Li₄H¹²⁺ as a centred square: a lower bound from the local energy, built term by term

An electron moves around these fixed nuclei, with positions (x, y, z) in bohr:
  1: charge 1 at (0, 0, 0)
  2: charge 3 at (0.6, 0, 0)
  3: charge 3 at (0, 0.6, 0)
  4: charge 3 at (−0.6, 0, 0)
  5: charge 3 at (0, −0.6, 0)
E is the ground-state energy. In atomic units, without the constant repulsion between the nuclei, H = −∇²/2 + V, where V is the sum over the nuclei of −(charge)/(distance from the nucleus). Write Δ for ∇².
A variational calculation with many Gaussians gives E ≈ −18.48 (computed). The task is to prove a lower bound without a basis set.

Terms that are alike share a coefficient, and are written as sums:
  Σ is over all the nuclei
  Σ_A is over nucleus 1
  Σ_B is over nuclei 2, 3, 4 and 5
  Σ_K is over the pairs (1, 2), (1, 3), (1, 4) and (1, 5), 0.60 apart
  Σ_L is over the pairs (2, 3), (2, 5), (3, 4) and (4, 5), 0.85 apart
Inside a sum, a is the electron's distance from the first nucleus and b from the second. So |∇a| = 1 and Δa = 2/a, and c = ∇a·∇b is the cosine of the angle between the directions to the two nuclei. Also r² = x² + y² + z².

The local energy of φ = exp(−S) is
  W = Hφ/φ = V + ΔS/2 − |∇S|²/2.
For any state ψ, integration by parts gives ⟨ψ|H − W|ψ⟩ = ∫|∇ψ − ψ∇φ/φ|²/2 ≥ 0, so E ≥ inf W (Barta's inequality). Here S must be finite inside the region. It may have cusps, but no kink across a surface, which would add a delta function to W. W is concave in the coefficients of S, so optimizing them is a convex problem with one constraint for each configuration, and only a few constraints are active. Adding a multiple of f to S changes W at the rate Δf/2 − ∇S·∇f. It can raise the best bound by at most its coefficient times the sum of these rates, weighted by the active constraints' Lagrange multipliers. Limits are for ε → 0⁺. Where W diverges, the constraint is that its leading coefficient is not negative, and the rates are those of that coefficient. The rates use the printed coefficients. Multipliers and optimized values are only computed. The multipliers add up to 1, apart from those where W diverges, and negligible ones are left out. “Proved” means that W ≥ the bound was verified for all configurations by interval arithmetic on boxes, with 1/r as a coordinate far away, and with each pole bounded through its coefficient. Proved bounds are rounded down, and the gaps and their percentages come from the bounds and E as printed.

Start with S = α Σ_A(a) + β Σ_B(a), a product of orbitals on all the nuclei. W's poles at the nuclei must not be negative, so α ≥ 1 and β ≥ 3. But far away all the ∇a are parallel, so |∇S|² tends to at least 169, and the best bound is only −169/2. S needs each cusp only near its own nucleus.

Each new term comes from a scan of simple ones, with additive constants sized from the variational calculation. Every candidate in turn is added, with all the coefficients roughly optimized, and one is picked by how close its bound comes to the computed E, with a penalty for a long formula. The other candidates shown are sampled afterwards, favouring those that gain, but leaving out any that beat it or nearly tie. Pairs of the candidates shown are tried too, though some may be skipped. A pair is kept only if it looks clearly better than those tried that include the term picked and have no tiny coefficient. The search also tries dropping a term that it added earlier, or changing any additive constant in it. These tries are reported only when they are adopted.

Round 1. About 160 candidates are tried for a term γf, including these:
  f = Σ_K(1/(a + b)), Δf = Σ_K(−2/(a(a + b)²) − 2/(b(a + b)²) + 4(1 + c)/(a + b)³).
  f = Σ_L(ln(a² + b²)), Δf = Σ_L(12/(a² + b²) − 4a²/(a² + b²)² − 4b²/(a² + b²)² − 8abc/(a² + b²)²).
  f = x²y²/(0.05 + r²)², Δf = 2x²/(0.05 + r²)² + 2y²/(0.05 + r²)² − 44x²y²/(0.05 + r²)³ + 24r²x²y²/(0.05 + r²)⁴.
  f = ln(Σ(exp(−2.5a))), for which, with m for the sum, ∇m = Σ((−2.5 exp(−2.5a))∇a), Δm = Σ((6.25 − 5/a) exp(−2.5a)) and Δf = Δm/m − |∇m|²/m².
With all the coefficients optimized again:
  f | best γ | bound
  Σ_K(1/(a + b)) | −0.72 | −28.3
  Σ_L(ln(a² + b²)) | no gain (meaning under about 1% of what is left to gain)
  x²y²/(0.05 + r²)² | no gain
  ln(Σ(exp(−2.5a))) | −1.7 | −18.9
Keep ln(Σ(exp(−2.5a))), so that S = α Σ_A(a) + β Σ_B(a) + γ ln(Σ(exp(−2.5a))).
With γ = −1.66, β = 0.45 and α = −0.8, E ≥ −18.91 is proved, which leaves a gap of 0.43 to the computed E.
At the optimum, the active constraints are:
  (1) (0.29, 0, 0.18), 0.34 from nucleus 1: multiplier 0.71
  (2) (0.8, 0, 0), 0.20 from nucleus 2: multiplier 0.29

Round 2. About 130 candidates are tried for a term δf, including these:
  f = ln(Σ(1/(1 + a)²)), for which, with m for the sum, ∇m = Σ((−2/(1 + a)³)∇a), Δm = Σ(6/(1 + a)⁴ − 4/(a(1 + a)³)) and Δf = Δm/m − |∇m|²/m².
  f = ln(0.7 Σ_A(exp(−6a)) + Σ_B(exp(−6a))).
  f = ln(Σ(1/(1 + a)⁴)), for which, with m for the sum, ∇m = Σ((−4/(1 + a)⁵)∇a), Δm = Σ(20/(1 + a)⁶ − 8/(a(1 + a)⁵)) and Δf = Δm/m − |∇m|²/m².
  f = ln(Σ(exp(−6a))), for which, with m for the sum, ∇m = Σ((−6 exp(−6a))∇a), Δm = Σ((36 − 12/a) exp(−6a)) and Δf = Δm/m − |∇m|²/m².
  f = ln(30 Σ_A(exp(−6a)) + Σ_B(exp(−6a))).
  f = ln(Σ(1/(2 + a)⁴)), for which, with m for the sum, ∇m = Σ((−4/(2 + a)⁵)∇a), Δm = Σ(20/(2 + a)⁶ − 8/(a(2 + a)⁵)) and Δf = Δm/m − |∇m|²/m².
  f = Σ_A(ln(0.5 + a)), Δf = Σ_A(2/(a(0.5 + a)) − 1/(0.5 + a)²).
With all the coefficients optimized again:
  f | rates at (1), (2) | weighted sum | best δ | bound
  ln(Σ(1/(1 + a)²)) | −0.65, 2.4 | 0.23 | 0.75 | −18.75
  ln(0.7 Σ_A(exp(−6a)) + Σ_B(exp(−6a))) | 3.3, −0.22 | 2.3 | 0.028 | −18.84
  ln(Σ(1/(1 + a)⁴)) | −0.21, 3.4 | 0.84 | 0.23 | −18.73
  ln(Σ(exp(−6a))) | 3.3, −0.046 | 2.3 | 0.027 | −18.84
  ln(30 Σ_A(exp(−6a)) + Σ_B(exp(−6a))) | −7.2, 9.2 | −2.4 | −0.027 | −18.84
  ln(Σ(1/(2 + a)⁴)) | −0.85, 2.6 | 0.15 | 0.61 | −18.80
  Σ_A(ln(0.5 + a)) | 1.0, −3.0 | −0.16 | −0.67 | −18.84
Keep ln(Σ(1/(1 + a)⁴)), so that S = α Σ_A(a) + β Σ_B(a) + γ ln(Σ(exp(−2.5a))) + δ ln(Σ(1/(1 + a)⁴)).
With δ = 0.23, γ = −1.95, β = 0.46 and α = −0.89, E ≥ −18.74 is proved, which leaves a gap of 0.26.
At the optimum, the active constraints are:
  (1) (0.22, 0, 0.46), 0.51 from nucleus 1: multiplier 0.51
  (2) (0.26, 0, 0), 0.26 from nucleus 1: multiplier 0.35
  (3) (0.7, 0, 0), 0.10 from nucleus 2: multiplier 0.14

Round 3. About 110 candidates are tried for a term ηf, including these:
  f = ln(Σ(exp(−6a))).
  f = Σ_K(ln(0.5 + (a − b)²)), Δf = Σ_K(4(a − b)/(a(0.5 + (a − b)²)) − 4(a − b)/(b(0.5 + (a − b)²)) + 4(1 − c)/(0.5 + (a − b)²) + 8(a − b)²(c − 1)/(0.5 + (a − b)²)²).
  f = Σ_K(ab/(a + b)), Δf = Σ_K(2a/(b(a + b)) + 2b/(a(a + b)) + 2c/(a + b) − 2a(2 + c)/(a + b)² − 2b(2 + c)/(a + b)² + 4ab(1 + c)/(a + b)³).
  f = Σ_B(ln(0.2 + a²)), Δf = Σ_B(6/(0.2 + a²) − 4a²/(0.2 + a²)²).
  f = x²y²/(0.5 + r²)³, Δf = 2x²/(0.5 + r²)³ + 2y²/(0.5 + r²)³ − 66x²y²/(0.5 + r²)⁴ + 48r²x²y²/(0.5 + r²)⁵.
With all the coefficients optimized again:
  f | rates at (1), (2), (3) | weighted sum | best η | bound
  ln(Σ(exp(−6a))) | 13, −2.0, −30 | 1.7 | 0.019 | −18.706
  Σ_K(ln(0.5 + (a − b)²)) | 5.8, 1.1, −10 | 1.9 | 0.055 | −18.649
  Σ_K(ab/(a + b)) | −3.3, 4.4, −1.8 | −0.40 | −0.068 | −18.705
  Σ_B(ln(0.2 + a²)) | −9.1, 13, −6.3 | −0.97 | −0.026 | −18.710
  x²y²/(0.5 + r²)³ | 0.11, 0.37, 0.50 | 0.26 | 0.50 | −18.659
Keep Σ_K(ln(0.5 + (a − b)²)), so that S = α Σ_A(a) + β Σ_B(a) + γ ln(Σ(exp(−2.5a))) + δ ln(Σ(1/(1 + a)⁴)) + η Σ_K(ln(0.5 + (a − b)²)).
With η = 0.06, δ = 0.23, γ = −2.07, β = 0.34 and α = −0.76, E ≥ −18.655 is proved, which leaves a gap of 0.18.
At the optimum, the active constraints are:
  (1) (0, 0.53, 0.32), 0.33 from nucleus 3: multiplier 0.45
  (2) (0, 0, 0.29), 0.29 from nucleus 1: multiplier 0.42
  (3) (0, 0.19, 0), 0.19 from nucleus 1: multiplier 0.09
  (4) (0.65, 0, 0), 0.050 from nucleus 2: multiplier 0.04

Round 4. About 110 candidates are tried for a term ζf, including these:
  f = Σ_K(a/(1 + b)), Δf = Σ_K(2/(a(1 + b)) − 2a/(b(1 + b)²) − 2c/(1 + b)² + 2a/(1 + b)³).
  f = x²y²/(0.2 + r²)², Δf = 2x²/(0.2 + r²)² + 2y²/(0.2 + r²)² − 44x²y²/(0.2 + r²)³ + 24r²x²y²/(0.2 + r²)⁴.
  f = Σ_L(ln(a² + b²)).
  f = Σ_A(ln(0.1 + a)), Δf = Σ_A(2/(a(0.1 + a)) − 1/(0.1 + a)²).
Two more from the sample are left out, because their weighted sums of rates are unreliable.
With all the coefficients optimized again:
  f | rates at (1), (2), (3), (4) | weighted sum | best ζ | bound
  Σ_K(a/(1 + b)) | −2.9, 1.4, 11, −16 | −0.37 | −0.099 | −18.626
  x²y²/(0.2 + r²)² | 0.83, 0, 0.65, 1.1 | 0.48 | 0.13 | −18.626
  Σ_L(ln(a² + b²)) | −11, 2.6, 21, −19 | −2.7 | −0.032 | −18.581
  Σ_A(ln(0.1 + a)) | −2.9, −1.2, 9.7, −5.0 | −1.1 | −0.014 | −18.643
Keep Σ_L(ln(a² + b²)), so that S = α Σ_A(a) + β Σ_B(a) + γ ln(Σ(exp(−2.5a))) + δ ln(Σ(1/(1 + a)⁴)) + η Σ_K(ln(0.5 + (a − b)²)) + ζ Σ_L(ln(a² + b²)).
With ζ = −0.032, η = 0.08, δ = 0.26, γ = −2.143, β = 0.332 and α = −0.59, E ≥ −18.585 is proved, which leaves a gap of 0.11.
At the optimum, the active constraints are:
  (1) (0.55, 0, 0.25), 0.25 from nucleus 2: multiplier 0.73
  (2) (0.16, 0.16, 0), 0.23 from nucleus 1: multiplier 0.25
  (3) (1/ε, 0.1/ε, 0.1/ε), far away: multiplier 0.02
  (4) (0.6 + ε, 0, 0), on nucleus 2: εW → β − 1.65γ − 2.93δ − 1.4η − 3 (to three digits), multiplier 0.17

Round 5. Try other constants in the term Σ_K(ln(0.5 + (a − b)²)), written as Σ_K(ln((a − b)² + k)):
  k = 0.1: −18.669
  k = 0.2: −18.635
  k = 1: −18.535
  k = 3: −18.571
Keep k = 1, so that S = α Σ_A(a) + β Σ_B(a) + γ ln(Σ(exp(−2.5a))) + δ ln(Σ(1/(1 + a)⁴)) + η Σ_K(ln(1 + (a − b)²)) + ζ Σ_L(ln(a² + b²)).
With ζ = −0.035, η = 0.25, δ = 0.26, γ = −2.29, β = 0.206 and α = −0.462, E ≥ −18.536 is proved, which leaves a gap of 0.056.
At the optimum, the active constraints are:
  (1) (0.538, 0, 0.229), 0.24 from nucleus 2: multiplier 0.74
  (2) (0.14, 0.14, 0), 0.20 from nucleus 1: multiplier 0.19
  (3) (0.66, 0.3, 0), 0.31 from nucleus 2: multiplier 0.04
  (4) (1/ε, 0.1/ε, 0.1/ε), far away: multiplier 0.03

Round 6. About 80 candidates are tried for a term κf, including these:
  f = x²y²/(0.5 + r²)³.
  f = Σ_L(1/(a + b)), Δf = Σ_L(−2/(a(a + b)²) − 2/(b(a + b)²) + 4(1 + c)/(a + b)³).
  f = ln(Σ(1/(0.2 + a)²)), for which, with m for the sum, ∇m = Σ((−2/(0.2 + a)³)∇a), Δm = Σ(6/(0.2 + a)⁴ − 4/(a(0.2 + a)³)) and Δf = Δm/m − |∇m|²/m².
  f = x²y²/(0.2 + r²)².
  f = ln(Σ(exp(−6a))).
  f = ln(0.03 Σ_A(exp(−4a)) + Σ_B(exp(−4a))).
With all the coefficients optimized again:
  f | rates at (1), (2), (3), (4) | weighted sum | best κ | bound
  x²y²/(0.5 + r²)³ | 0.49, 0.065, −0.67, 0 | 0.35 | 0.042 | −18.525
  Σ_L(1/(a + b)) | 3.2, −5.8, 6.3, 0 | 1.5 | 0.0063 | −18.527
  ln(Σ(1/(0.2 + a)²)) | 3.0, −3.3, 5.8, 0 | 1.8 | 0.0037 | −18.530
  x²y²/(0.2 + r²)² | 0.99, 0.011, −1.3, 0 | 0.68 | 0.019 | −18.526
  ln(Σ(exp(−6a))) | −3.2, −9.9, 4.8, 37 | −2.9 | −0.0047 | −18.523
  ln(0.03 Σ_A(exp(−4a)) + Σ_B(exp(−4a))) | −2.6, −0.49, 3.2, 24 | −1.2 | −0.012 | −18.524
Keep ln(Σ(exp(−6a))), so that S = α Σ_A(a) + β Σ_B(a) + γ ln(Σ(exp(−2.5a))) + δ ln(Σ(1/(1 + a)⁴)) + η Σ_K(ln(1 + (a − b)²)) + ζ Σ_L(ln(a² + b²)) + κ ln(Σ(exp(−6a))).
With κ = −0.005, ζ = −0.0317, η = 0.244, δ = 0.269, γ = −2.28, β = 0.2075 and α = −0.4734, E ≥ −18.524 is proved, which leaves a gap of 0.044.

In all, S = −0.4734 Σ_A(a) + 0.2075 Σ_B(a) − 2.28 ln(Σ(exp(−2.5a))) + 0.269 ln(Σ(1/(1 + a)⁴)) + 0.244 Σ_K(ln(1 + (a − b)²)) − 0.0317 Σ_L(ln(a² + b²)) − 0.005 ln(Σ(exp(−6a)))
gives E ≥ −18.524. The gap is 0.24% of the binding energy, −E.